A one-dimensional complex A₂BC with contact forces

The real line holds two bosons A of mass 5 and charge −1, one particle B of mass 2 and charge −1 and one particle C of mass 2 and charge 4. H = Σpᵢ²/2mᵢ + Σgᵢⱼδ(xᵢ − xⱼ) over six pairs (ħ = 1), with the charges' products g(AA) = 1, g(AB) = 1, g(AC) = −4 and g(BC) = −4. Is A₂BC stable, and where is the bottom E of its spectrum?

Decimal bounds, including those on the margin of stability, are rounded outwards (lower ones down, upper ones up). Percentages come from the printed bounds.

A pair of reduced mass μ has the cusp exp(−κ|x|), with κ = −μg: κ(AA) = −1 × 5/2 = −5/2, κ(AB) = −1 × 10/7 = −10/7, κ(AC) = 4 × 10/7 = 40/7 and κ(BC) = 4 × 1 = 4. So AC is bound at −½ × 40/7 × 4 = −80/7 and BC is bound at −½ × 4 × 4 = −8.

Hall–Post: the internal kinetic energy is the sum of the pairs' relative ones with weights (mᵢ + mⱼ)/14, and each weight divides that pair's energy. Dropping the AA and AB repulsion leaves E ≥ −2 × (80/7)/(1/2) − 8/(2/7) = −516/7 ≥ −73.7143.

Barta: E is at least the least Hψ/ψ of any positive ψ. The product ψ of the six cusps cancels every δ, and decays in each gap at the rate a = Σκ of the pairs spanning it. With vᵢ = −∂ᵢ ln ψ/mᵢ, the six orderings up to reflection have
ordering | a | v | Hψ/ψ = −Σ½mv² | probability
AABC | 25/14, 60/7, 108/7 | −5/14, −19/14, −24/7, 54/7 | −125/392 − 1805/392 − 576/49 − 2916/49 = −14933/196 | 0.0196
AACB | 25/14, 60/7, 8/7 | −5/14, −19/14, 26/7, 4/7 | −125/392 − 1805/392 − 676/49 − 16/49 = −3733/196 | 0.2642
ABAC | 25/14, 81/14, 108/7 | −5/14, −2, −27/14, 54/7 | −125/392 − 4 − 3645/392 − 2916/49 = −14333/196 | 0.0290
ABCA | 25/14, 81/14, 25/14 | −5/14, −2, 2, 5/14 | −125/392 − 4 − 4 − 125/392 = −1693/196 | 0.2505
ACAB | 25/14, 81/14, 8/7 | −5/14, −2, 13/14, 4/7 | −125/392 − 4 − 845/392 − 16/49 = −1333/196 | 0.3914
BAAC | 8/7, 81/14, 108/7 | −4/7, −13/14, −27/14, 54/7 | −16/49 − 845/392 − 3645/392 − 2916/49 = −13973/196 | 0.0453
The least value, in AABC, proves E ≥ −14933/196 ≥ −76.1888. The probabilities go as 1/Πa, and averaging with their unrounded values gives E ≤ −16.6989.

The v need not be a gradient. Squaring ∂ᵢ + mᵢvᵢ proves E ≥ −max Σ½mv² whenever the separation speeds of two neighbours, before and after their exchange, add up to at least −2g: −2 for AA, −2 for AB, 8 for AC and 8 for BC. The optimum rounds to this, with v reversed and negated in mirror images.
ordering | v | Σ½mv²
AABC | 0, −0.63, −3.04, 4.6 | 31.39385
AACB | −0.81, −1.81, 3.1, 3.46 | 31.4121
ABAC | −0.06, −1.66, −1.25, 4.97 | 31.37175
ABCA | −1.4, −3.33, 0.67, 2.45 | 31.44405
ACAB | −2.49, −1.01, 2.08, 2.01 | 31.37645
BAAC | −0.09, −0.49, −1.49, 5.03 | 31.4595
In BAAC, for instance, BA has −0.4 − 1.6 = −2 with ABAC, AA has 2 × (−1) = −2 and AC has 6.52 + 1.48 = 8 with BACA. Hence E ≥ −31.4595.

For an upper bound, let the rate in a gap depend freely on the two groups that it separates: a = 6.3 for A–ABC, 3.6 for B–A₂C, 12.3 for C–A₂B, 10.5 for A₂–BC and 9.3 for AB–AC.
ordering | probability | v | Σ½mv² | contacts Σga
AABC | 0.0736 | −1.26, −0.84, −0.9, 6.15 | 44.37 | 6.3 + 10.5 − 49.2 = −32.4
AACB | 0.2515 | −1.26, −0.84, 3.45, 1.8 | 20.88 | 6.3 − 42 − 14.4 = −50.1
ABAC | 0.0831 | −1.26, −1.5, −0.6, 6.15 | 44.94 | 6.3 + 9.3 − 49.2 = −33.6
ABCA | 0.1623 | −1.26, −1.5, 1.5, 1.26 | 12.44 | 6.3 − 37.2 − 25.2 = −56.1
ACAB | 0.2840 | −1.26, −1.5, 1.14, 1.8 | 12.71 | −25.2 − 37.2 + 3.6 = −58.8
BAAC | 0.1455 | −1.8, −1.14, −0.6, 6.15 | 45.21 | 3.6 + 9.3 − 49.2 = −36.3
The unrounded entries give E ≤ −24.4062, and sums of 3, 8 and 24 such functions, with identical particles told apart and then symmetrized, give −25.1700, −25.8765 and −26.1134 (1.3 s).

Against E ≤ −26.1134, relative gaps are 182% for Hall–Post, 192% for Barta and 20% for the unrounded v, whose bound is −31.4116 (20 ms). Dropping the AA repulsion lowers that to −33.624. Dropping the AB repulsion lowers that to −35.241. Uncertified, the optimum's multipliers (and the trial state) give probability 0.183 (0.262) to ACAB, 0.202 (0.239) to AACB and 0.227 (0.172) to BAAC, the trial state's three likeliest orderings, while ⟨δ⟩ is 1.41 (2.98) for AA, 1.25 (2.14) for AB, 6.23 (5.66) for AC and 4.23 (3.55) for BC.

The same bound on the fragments gives thresholds of at least −24.5275 for B + A₂C, at least −19.4427 for A + ABC, −80/7 for AB + AC, −8 for A₂ + BC and 0 for C + A₂B. So A₂BC is stable, by at least 1.5859, or about 6.1% of |E|.